Rydberg blockade on an 18-site patch of the maple-leaf lattice, at detuning Δ = −1

18 atoms sit on a triangular grid of spacing 1 (dots are empty):
 .   1   2   3   .
   4   5   6   7
 8   9   .  10  11
  12  13  14  15
 .  16  17  18   .
A radius of 1.3 blockades 36 pairs. No such pair may be doubly excited. In units of half the Rabi frequency, H = −Σ σˣᵢ − Δk on the allowed configurations, where k counts excited atoms and Δ = −1. Bound the lowest energy E₀.

Bounds, including those on Hψ/ψ, ⟨k⟩ and the cliques' levels, are rounded outwards (lower ones down, upper ones up). Widths come from the printed bounds.

Keeping the blockade only inside the cliques {1,2,5}, {3,6,7}, {4,8,9}, {10,11,15}, {12,13,16}, {14,17,18} enlarges the space, which can only lower the energy. Each clique is then a superatom whose drive grows as √size, with lowest level −(−1 + √(1 + 4×3))/2 > −1.303, so E₀ ≥ −6×1.303 = −7.818.

Off-diagonal elements are ≤ 0, so E₀ ≥ min Hψ/ψ for any ψ > 0 (Barta). The N(k) configurations with k excitations leave at most F(k) atoms free to be excited. Take ψ = 0.44ᵏ. Then Hψ/ψ (last column) is lowest for an excited set that leaves the most free:
k | N | such a set | its free atoms | F | −k/0.44 + k − 0.44F ≥
0 | 1 | {} | {1…18} | 18 | −7.92
1 | 18 | {1} | {3,6…18} | 14 | −7.44
2 | 117 | {1,3} | {8…18} | 11 | −7.39
3 | 336 | {1,3,8} | {10,11,13…18} | 8 | −7.34
4 | 420 | {1,3,8,11} | {13,14,16,17,18} | 5 | −7.3
5 | 192 | {1,3,8,10,18} | {13,16} | 2 | −7.25
6 | 19 | {1,3,8,10,13,18} | {} | 0 | −7.64
So this ψ gives E₀ ≥ −7.92. From above, ψ = 0.4ᵏ weights the rows by N×0.16ᵏ ≈ 1, 2.88, 3.00, 1.38, 0.275, 0.0201, 0.000319. The unrounded weights give ⟨k⟩ ≥ 1.661, so E₀ ≤ −(−1 + 2/0.4)⟨k⟩ ≤ −6.64.

Now let ψ be any function of k. Barta gives E₀ ≥ −7.42 if every ratio r(k) = ψ(k+1)/ψ(k) has F(k)r(k) ≤ 7.42 + k − k/r(k−1). Rounding each down:
  r(0) = 7.42/18 → 0.4122
  r(1) = (7.42 + 1 − 1/0.4122)/14 → 0.4281
  r(2) = (7.42 + 2 − 2/0.4281)/11 → 0.4316
  r(3) = (7.42 + 3 − 3/0.4316)/8 → 0.4336
  r(4) = (7.42 + 4 − 4/0.4336)/5 → 0.4389
  r(5) = (7.42 + 5 − 5/0.4389)/2 → 0.5139
and finally 7.42 + 6 − 6/0.5139 ≈ 1.7 ≥ 0. This is a tridiagonal eigenproblem with squared off-diagonals (k+1)F(k) = 18, 28, 33, 32, 25, 12. Rayleigh's upper bound replaces F(k) by its mean (k+1)N(k+1)/N(k), giving 18, 2²×117/18 ≈ 26.0, 3²×336/117 ≈ 25.8, 4²×420/336 ≈ 20.0, 5²×192/420 ≈ 11.4, 6²×19/192 ≈ 3.56.

Barta's and Rayleigh's bounds, each optimized separately, with parameters counted after symmetry and widths relative to the 6.7027 that driving provably gains:
  ψ(k), from the two tridiagonal eigenvalues (6 parameters): [−7.4174, −6.6569], 11%
  a factor per excited atom (3 parameters): [−7.8167, −6.6904], 17%
  × a function of k (8 parameters): [−7.1473, −6.6932], 6.8%
  × a factor per free atom (11 parameters, 0.1 s): [−6.7545, −6.7024], 0.78%
  × pair factors at distance 2 in the blockade graph (14 parameters): [−6.7286, −6.7025], 0.39%
  eigenvector (all 1103 configurations): [−6.7028, −6.7027]

Eigenvectors also give E₀ ≥ −6.3116 at Δ = −1.25 and −7.1304 at −0.75. By concavity in Δ, the ground state's ⟨k⟩ lies between 4(6.7027 − 6.3116) = 1.5644 and 4(7.1304 − 6.7027) = 1.7108.